NH⁷⁺ at a bond length of 2.5, lowest δ state: bounding the mean distance from the nucleus of charge 1 from both sides by a moment bootstrap

An electron moves around two fixed nuclei on the z axis: A, of charge 7, at z = −1.25, and B, of charge 1, at z = 1.25. Its distances are a from A and b from B. E is the lowest level with angular momentum 2 about the z axis. In atomic units, without the constant Coulomb energy between A and B,
  H = −∇²/2 + V, with V = −7/a − 1/b.
Take it as known from a trial state that E ≤ −3.08427. The trial state's other means are not bounds, however. The task is to bound the mean distance from the nucleus of charge 1 in the exact state, without a basis set.

Use the prolate spheroidal coordinates λ = 2(a + b)/5 and μ = 2(a − b)/5, and let p = λ² − μ², so that λ ≥ 1, −1 ≤ μ ≤ 1 and V = 24μ/(5p) − 32λ/(5p). The lowest state is unique and has no nodes beyond those that its symmetry forces, so it is χ times a function of λ and μ, where χ = (x + iy)². As ∇²χ = 0, ∇²(χf) = χΔf, where Δf = ∇²f + 2∇χ·∇f/χ. Then
  |∇λ|² = 16(λ² − 1)/(25p), |∇μ|² = 16(1 − μ²)/(25p), ∇λ·∇μ = 0, Δλ = 96λ/(25p), Δμ = −96μ/(25p).
The quantity to bound is the mean of O = 5λ/4 − 5μ/4. In the trial state, which comes from a large variational calculation, this mean is about 2.85 (computed).

Let ψ be the lowest state, ⟨X⟩ the mean of X with weight |ψ|², and g = ∇ ln(ψ/χ). For any function f, ⟨f(H − E)⟩ = 0, which after integrating by parts reads
  ⟨f|g|²/2 + f(V − E) − Δf/4⟩ = 0.
For any vector field Y, integrating by parts gives
  ⟨Y·g + div Y/2⟩ = 0,
where div includes the weight |χ|², so that div(h∇v) = ∇h·∇v + hΔv. Here Y and ∇f must stay bounded near the charges, have no jumps, and grow at most like a power, so that no boundary term is left. The bootstrap keeps a few of these identities, forgets that they come from a wave function, and allows any probability distribution of the configuration and of g that satisfies them. The bound is the most extreme mean of any allowed distribution. An identity that this distribution already satisfies can't improve it alone. One that it violates may not either, if other distributions tie with it. To prove a bound, add the identities with multipliers, so that f and Y become sums. Completing the square in g gives
  ⟨f(V − E) − Δf/4 + div Y/2 − |Y|²/(2f)⟩ ≤ 0, provided that f ≥ 0.
As f ≥ 0, this stays true with E raised to −3.08427. Call the function in these brackets U. Then if O + U ≥ C everywhere, ⟨O⟩ ≥ C, and if O − U ≤ C everywhere, ⟨O⟩ ≤ C. “Proved” means that this was verified rigorously for all configurations by Bernstein subdivision. Proved bounds are rounded outwards. Limits are for ε → 0⁺, and a vanishing probability can still add to a mean that is large there. The distributions are rounded, so they meet even the kept identities only to within about 3% of their terms.

Each round scans a list of 26 simple identities for single additions, taking each f with its matching Y. It also looks for groups, by adding all the identities up to some degree and, if they gain, dropping the least useful in turn. It sets aside additions that gain too little, are numerically doubtful, or would bring more than 6 new identities or 14 in all. Of the rest it keeps the one with the largest estimate of ln(old gap/new gap)/(n + 1), even if another has a better bound. Here n is the number of identities added, and the gap is to the trial state's mean of O. Any other additions shown are picked afterwards, and only if their bounds are worse and don't nearly tie. The tests on the distributions also come afterwards, and play no part in the choice.

First the lower bound. Start with (1) and (2):
  (1) f = 1: ⟨|g|²⟩/2 + 24⟨μ/p⟩/5 − 32⟨λ/p⟩/5 − E = 0.
  (2) Y = ∇λ: ⟨∇λ·g⟩ + 48⟨λ/p⟩/25 = 0.
With f = 0.1 and Y = 0.6∇λ, ⟨O⟩ ≥ 0.7 is proved.
The allowed distribution with the smallest ⟨O⟩ is about this one (computed), which no wave function has:
  probability 1 at λ = 1.62, μ = 1 (on the axis, 0.78 from B), with g = −6∇λ
  probability 1.9ε at λ = 1, μ = ε − 1 (at A), with g = −6∇λ

Round 1. Some of the candidate identities, tested on this distribution with E = −3.08427:
  (3) Y = μ∇μ: ⟨μ∇μ·g⟩ + 8⟨1/p⟩/25 − 56⟨μ²/p⟩/25 = 0.
    Here the left side is 0 + 0.50 − 3.51 ≈ −3.01.
  (4) Y = ∇μ: ⟨∇μ·g⟩ − 48⟨μ/p⟩/25 = 0.
    Here the left side is 0 + 0.642 ≈ 0.642.
  (5) f = λ: ⟨λ|g|²⟩/2 − 24⟨λ/p⟩/25 − 32⟨λ²/p⟩/5 + 24⟨λμ/p⟩/5 − E⟨λ⟩ = 0.
    Here the left side is 18.7 − 1.9 − 16.4 + 0.2 + 5.0 ≈ 5.6.
  (6) Y = λ∇λ: ⟨λ∇λ·g⟩ + 56⟨λ²/p⟩/25 − 8⟨1/p⟩/25 = 0.
    Here the left side is −6.22 + 5.75 − 0.50 ≈ −0.97.
  (7) Y = μ²∇μ: ⟨μ²∇μ·g⟩ + 16⟨μ/p⟩/25 − 64⟨μ³/p⟩/25 = 0.
    Here the left side is 0 − 0.214 + 0.856 ≈ 0.642.
Adding identities to those kept so far would give (computed):
  (3): ⟨O⟩ ≥ 2.32
  (4): ⟨O⟩ ≥ 0.82
  (5) and (6): ⟨O⟩ ≥ 1.37
  (7): ⟨O⟩ ≥ 0.82
Keep (3). With f = 0.8 and Y = 3∇λ − 2μ∇μ, ⟨O⟩ ≥ 2.3 is proved.
The allowed distribution with the smallest ⟨O⟩ is about this one (computed), which no wave function has:
  probability 0.77 at λ = 1.38, μ = −0.56 (1.0 from A), with g = −3.75∇λ − 1.4∇μ
  probability 0.23 at λ = 2.1, μ = 0.5 (2.0 from B), with g = −3.75∇λ + 1.25∇μ

Round 2. Some of the candidate identities, tested on this distribution with E = −3.08427:
  (4) as above.
    Here the left side is −0.265 + 0.467 ≈ 0.202.
  (8) Y = μ∇λ: ⟨μ∇λ·g⟩ + 48⟨λμ/p⟩/25 = 0.
    Here the left side is 0.362 − 0.607 ≈ −0.245.
  (9) Y = λ∇μ: ⟨λ∇μ·g⟩ − 48⟨λμ/p⟩/25 = 0.
    Here the left side is −0.341 + 0.607 ≈ 0.266.
Adding identities to those kept so far would give (computed):
  (4) and (8): ⟨O⟩ ≥ 2.57
  (4): ⟨O⟩ ≥ 2.46
  (8): ⟨O⟩ ≥ 2.36
  (9): ⟨O⟩ ≥ 2.37
Keep (4) and (8). With f = 2 and Y = (6.1 − 0.9μ)∇λ + (4 − 1.4μ)∇μ, ⟨O⟩ ≥ 2.56 is proved.
The allowed distribution with the smallest ⟨O⟩ is about this one (computed), which no wave function has:
  probability 0.941 at λ = 1.55, μ = −0.6 (1.2 from A), with g = −3.32∇λ − 2.42∇μ
  probability 0.059 at λ = 1.7, μ = 1 (on the axis, 0.88 from B), with g = −2.6∇λ − 1.3∇μ

Round 3. Some of the candidate identities, tested on this distribution with E = −3.08427:
  (10) f = μ: ⟨μ|g|²⟩/2 + 24⟨μ/p⟩/25 − 32⟨λμ/p⟩/5 + 24⟨μ²/p⟩/5 − E⟨μ⟩ = 0.
    Here the left side is −1.57 − 0.24 + 2.40 + 0.95 − 1.56 ≈ −0.02.
  (11) Y = μ²∇λ: ⟨μ²∇λ·g⟩ + 48⟨λμ²/p⟩/25 = 0.
    Here the left side is −0.592 + 0.595 ≈ 0.003.
  (9) as above.
    Here the left side is −0.708 + 0.721 ≈ 0.013.
  (5) as above.
    Here the left side is 4.61 − 0.74 − 7.66 − 1.80 + 4.81 ≈ −0.78.
  (6) as above.
    Here the left side is −2.29 + 2.68 − 0.16 ≈ 0.23.
  (12) Y = λμ∇μ: ⟨λμ∇μ·g⟩ + 8⟨λ/p⟩/25 − 56⟨λμ²/p⟩/25 = 0.
    Here the left side is 0.425 + 0.245 − 0.695 ≈ −0.025.
Adding identities to those kept so far would give (computed):
  (10): ⟨O⟩ ≥ 2.582
  (11): no gain (meaning under about 1% of what is left to gain)
  (9): ⟨O⟩ ≥ 2.579
  (5) and (6): ⟨O⟩ ≥ 2.659
  (12): ⟨O⟩ ≥ 2.581
Keep (5) and (6). Leaving one of them out would give, for example (computed):
  (5) alone: no gain
With f = 2.55 + 0.152λ and Y = (7.27 + 0.9λ − 0.7μ)∇λ + (6 − 1.6μ)∇μ, ⟨O⟩ ≥ 2.651 is proved.
The allowed distribution with the smallest ⟨O⟩ is about this one (computed), which no wave function has:
  probability 0.841 at λ = 1.49, μ = −0.57 (1.2 from A), with g = −3.25∇λ − 2.49∇μ
  probability 0.095 at λ = 2.17, μ = −1 (on the axis, 1.5 from A), with g = −3.45∇λ − 2.64∇μ
  probability 0.064 at λ = 1.9, μ = 1 (on the axis, 1.1 from B), with g = −2.92∇λ − 1.55∇μ
  probability 0.038ε at λ = 1/ε + 1, μ = 0 (far away, in the midplane), with g = −5.92∇λ

Round 4. Some of the candidate identities, tested on this distribution with E = −3.08427:
  (13) f = μ²: ⟨μ²|g|²⟩/2 − 8⟨1/p⟩/25 + 56⟨μ²/p⟩/25 − 32⟨λμ²/p⟩/5 + 24⟨μ³/p⟩/5 − E⟨μ²⟩ = 0.
    Here the left side is 1.32 − 0.16 + 0.44 − 2.03 − 0.40 + 1.33 ≈ 0.50.
  (12) as above.
    Here the left side is 0.405 + 0.244 − 0.710 ≈ −0.061.
  (7) as above.
    Here the left side is −0.155 − 0.163 + 0.213 ≈ −0.105.
  (11) as above.
    Here the left side is −0.695 + 0.609 ≈ −0.086.
  (10) as above.
    Here the left side is −1.57 − 0.24 + 2.47 + 0.93 − 1.57 ≈ 0.02.
Adding identities to those kept so far would give (computed):
  (12): ⟨O⟩ ≥ 2.683
  (7): ⟨O⟩ ≥ 2.689
  (11) and (13): ⟨O⟩ ≥ 2.719
  (10): ⟨O⟩ ≥ 2.669
Keep (11) and (13). Leaving one of them out would give, for example (computed):
  (13) alone: ⟨O⟩ ≥ 2.716
  (11) alone: ⟨O⟩ ≥ 2.678
With f = 3.463 + 0.473λ + 0.2μ² and Y = (10.49 + 2λ − 0.4μ − 0.3μ²)∇λ + (10 − 1.9μ)∇μ, ⟨O⟩ ≥ 2.714 is proved.

Now the upper bound. Start with (1) and (2).
No bound is found with these alone, so the search first adds (5) and (9).
With f = 0.58 + 0.42λ and Y = 3.6∇λ + 2.5λ∇μ, ⟨O⟩ ≤ 3.24 is proved.
The allowed distribution with the largest ⟨O⟩ is about this one (computed), which no wave function has:
  probability 0.877 at λ = 2.06, μ = −0.64 (1.8 from A), with g = −2.49∇λ − 3.56∇μ
  probability 0.089 at λ = 1.34, μ = −1 (on the axis, 0.43 from A), with g = −3.15∇λ − 2.93∇μ
  probability 0.034 at λ = 1.15, μ = 1 (on the axis, 0.19 from B), with g = −3.39∇λ − 2.7∇μ

Round 1. Some of the candidate identities, tested on this distribution with E = −3.08427:
  (11) as above.
    Here the left side is −0.737 + 0.891 ≈ 0.154.
  (4) as above.
    Here the left side is −0.308 + 0.293 ≈ −0.015.
  (10) as above.
    Here the left side is −1.45 − 0.15 + 2.11 + 1.49 − 1.90 ≈ 0.10.
  (8) as above.
    Here the left side is 0.862 − 0.634 ≈ 0.228.
  (3) as above.
    Here the left side is 0.197 + 0.143 − 0.697 ≈ −0.357.
  (6) as above.
    Here the left side is −2.76 + 2.94 − 0.14 ≈ 0.04.
Adding identities to those kept so far would give (computed):
  (11): ⟨O⟩ ≤ 3.13
  (4): no gain
  (8): ⟨O⟩ ≤ 3.20
  (3), (6), (8) and (10): ⟨O⟩ ≤ 2.89
  (6): ⟨O⟩ ≤ 3.22
Keep (3), (6), (8) and (10). Leaving one of them out would give, for example (computed):
  (3), (8) and (10) alone: ⟨O⟩ ≤ 3.09
  (6), (8) and (10) alone: ⟨O⟩ ≤ 2.96
With f = 0.408 + 2.146λ − 2.39μ and Y = (2.65 + 6λ − 6.7μ)∇λ + (6.37λ − 7μ)∇μ, ⟨O⟩ ≤ 2.889 is proved.
The allowed distribution with the largest ⟨O⟩ is about this one (computed), which no wave function has:
  probability 0.98 at λ = 1.63, μ = −0.6 (1.3 from A), with g = −3.08∇λ − 2.73∇μ
  probability 0.011 at λ = 1.2, μ = 1 (on the axis, 0.25 from B), with g = −5.31∇λ − 1.1∇μ
  probability 0.006 at λ = 20, μ = 1 (on the axis, 24 from B), with g = −2.83∇λ − 2.94∇μ
  probability 0.003 at λ = 1, μ = −0.94 (between A and B, 0.075 from A), with g = −3.11∇λ − 2.7∇μ

Round 2. Some of the candidate identities, tested on this distribution with E = −3.08427:
  (7) as above.
    Here the left side is −0.176 − 0.163 + 0.227 ≈ −0.112.
  (14) Y = λμ∇λ: ⟨λμ∇λ·g⟩ + 56⟨λ²μ/p⟩/25 − 8⟨μ/p⟩/25 = 0.
    Here the left side is 1.10 − 1.48 + 0.08 ≈ −0.30.
  (12) as above.
    Here the left side is 0.471 + 0.240 − 0.680 ≈ 0.031.
  (4) as above.
    Here the left side is −0.482 + 0.490 ≈ 0.008.
Adding identities to those kept so far would give (computed):
  (7): ⟨O⟩ ≤ 2.869
  (14): ⟨O⟩ ≤ 2.888
  (12): ⟨O⟩ ≤ 2.875
  (4): no gain
Keep (7). With f = 0.03 + 1.826λ − 1.44μ and Y = (1.442 + 5λ − 3.76μ)∇λ + (5.17λ − 4.3μ − 0.23μ²)∇μ, ⟨O⟩ ≤ 2.8692 is proved.
The allowed distribution with the largest ⟨O⟩ is about this one (computed), which no wave function has:
  probability 0.882 at λ = 1.61, μ = −0.52 (1.4 from A), with g = −3.08∇λ − 2.82∇μ
  probability 0.11 at λ = 1.6, μ = −1 (on the axis, 0.75 from A), with g = −3.01∇λ − 2.81∇μ
  probability 0.005 at λ = 30, μ = 1 (on the axis, 36 from B), with g = −2.77∇λ − 2.82∇μ
  probability 0.003 at λ = 1.16, μ = 1 (on the axis, 0.20 from B), with g = −4.92∇λ − 2.07∇μ

Round 3. Some of the candidate identities, tested on this distribution with E = −3.08427:
  (4) as above.
    Here the left side is −0.500 + 0.498 ≈ −0.002.
  (15) f = λμ: ⟨λμ|g|²⟩/2 + 24⟨λμ²/p⟩/5 − 32⟨λ²μ/p⟩/5 − E⟨λμ⟩ = 0.
    Here the left side is −2.24 + 1.38 + 4.33 − 2.35 ≈ 1.12.
  (14) as above.
    Here the left side is 1.06 − 1.51 + 0.08 ≈ −0.37.
  (16) Y = λ²∇μ: ⟨λ²∇μ·g⟩ − 48⟨λ²μ/p⟩/25 = 0.
    Here the left side is −1.30 + 1.30 ≈ 0.00.
  (17) Y = μ³∇μ: ⟨μ³∇μ·g⟩ + 24⟨μ²/p⟩/25 − 72⟨μ⁴/p⟩/25 = 0.
    Here the left side is 0.070 + 0.175 − 0.308 ≈ −0.063.
Adding identities to those kept so far would give (computed):
  (4): ⟨O⟩ ≤ 2.8669
  (14) and (15): ⟨O⟩ ≤ 2.8667
  (16): no gain
  (17): ⟨O⟩ ≤ 2.8619
Keep (17). With f = −0.034 + 1.826λ − 1.19μ and Y = (1.256 + 5λ − 2.99μ)∇λ + (5.18λ − 3.5μ − 0.34μ² − 0.13μ³)∇μ, ⟨O⟩ ≤ 2.8623 is proved.
The allowed distribution with the largest ⟨O⟩ is about this one (computed), which no wave function has:
  probability 0.4074 at λ = 1.61, μ = −0.76 (1.1 from A), with g = −3.04∇λ − 2.85∇μ
  probability 0.37 at λ = 1.57, μ = −0.29 (1.6 from A), with g = −3.14∇λ − 2.87∇μ
  probability 0.11 at λ = 1.76, μ = −0.58 (1.5 from A), with g = −3.05∇λ − 2.86∇μ
  probability 0.07 at λ = 1.5, μ = −0.82 (0.85 from A), with g = −3.04∇λ − 2.85∇μ
  probability 0.041 at λ = 1.69, μ = −0.69 (1.3 from A), with g = −3.04∇λ − 2.85∇μ
  probability 0.001 at λ = 100, μ = 1 (on the axis, 120 from B), with g = −2.75∇λ − 2.83∇μ
  probability 0.0006 at λ = 1.2, μ = 1 (on the axis, 0.25 from B), with g = −4.41∇λ − 2.32∇μ

Round 4. Some of the candidate identities, tested on this distribution with E = −3.08427:
  (18) f = λ³: ⟨λ³|g|²⟩/2 + 24⟨λ/p⟩/25 − 96⟨λ³/p⟩/25 − 32⟨λ⁴/p⟩/5 + 24⟨λ³μ/p⟩/5 − E⟨λ³⟩ = 0.
    Here the left side is 2430 + 0.7 − 8 − 80 − 5 + 3100 ≈ 5440.
  (14) as above.
    Here the left side is 1.17 − 1.55 + 0.09 ≈ −0.29.
  (12) as above.
    Here the left side is 0.411 + 0.236 − 0.655 ≈ −0.008.
  (4) as above.
    Here the left side is −0.509 + 0.516 ≈ 0.007.
  (19) Y = λ³∇λ: ⟨λ³∇λ·g⟩ + 72⟨λ⁴/p⟩/25 − 24⟨λ²/p⟩/25 = 0.
    Here the left side is −1770 + 40 − 1 ≈ −1730.
Adding identities to those kept so far would give (computed):
  (14): no gain
  (12): no gain
  (4): ⟨O⟩ ≤ 2.8607
  (18) and (19): ⟨O⟩ ≤ 2.8581
Keep (18) and (19). Leaving one of them out would give, for example (computed):
  (18) alone: ⟨O⟩ ≤ 2.8593
With f = 0.0513 + 1.745λ − 1.7447μ + 0.005λ³ and Y = (1.47 + 4.8λ − 4.57μ + 0.015λ³)∇λ + (4.973λ − 5μ − 0.24μ² − 0.11μ³)∇μ, ⟨O⟩ ≤ 2.8585 is proved.

Together, 2.714 ≤ ⟨O⟩ ≤ 2.8585.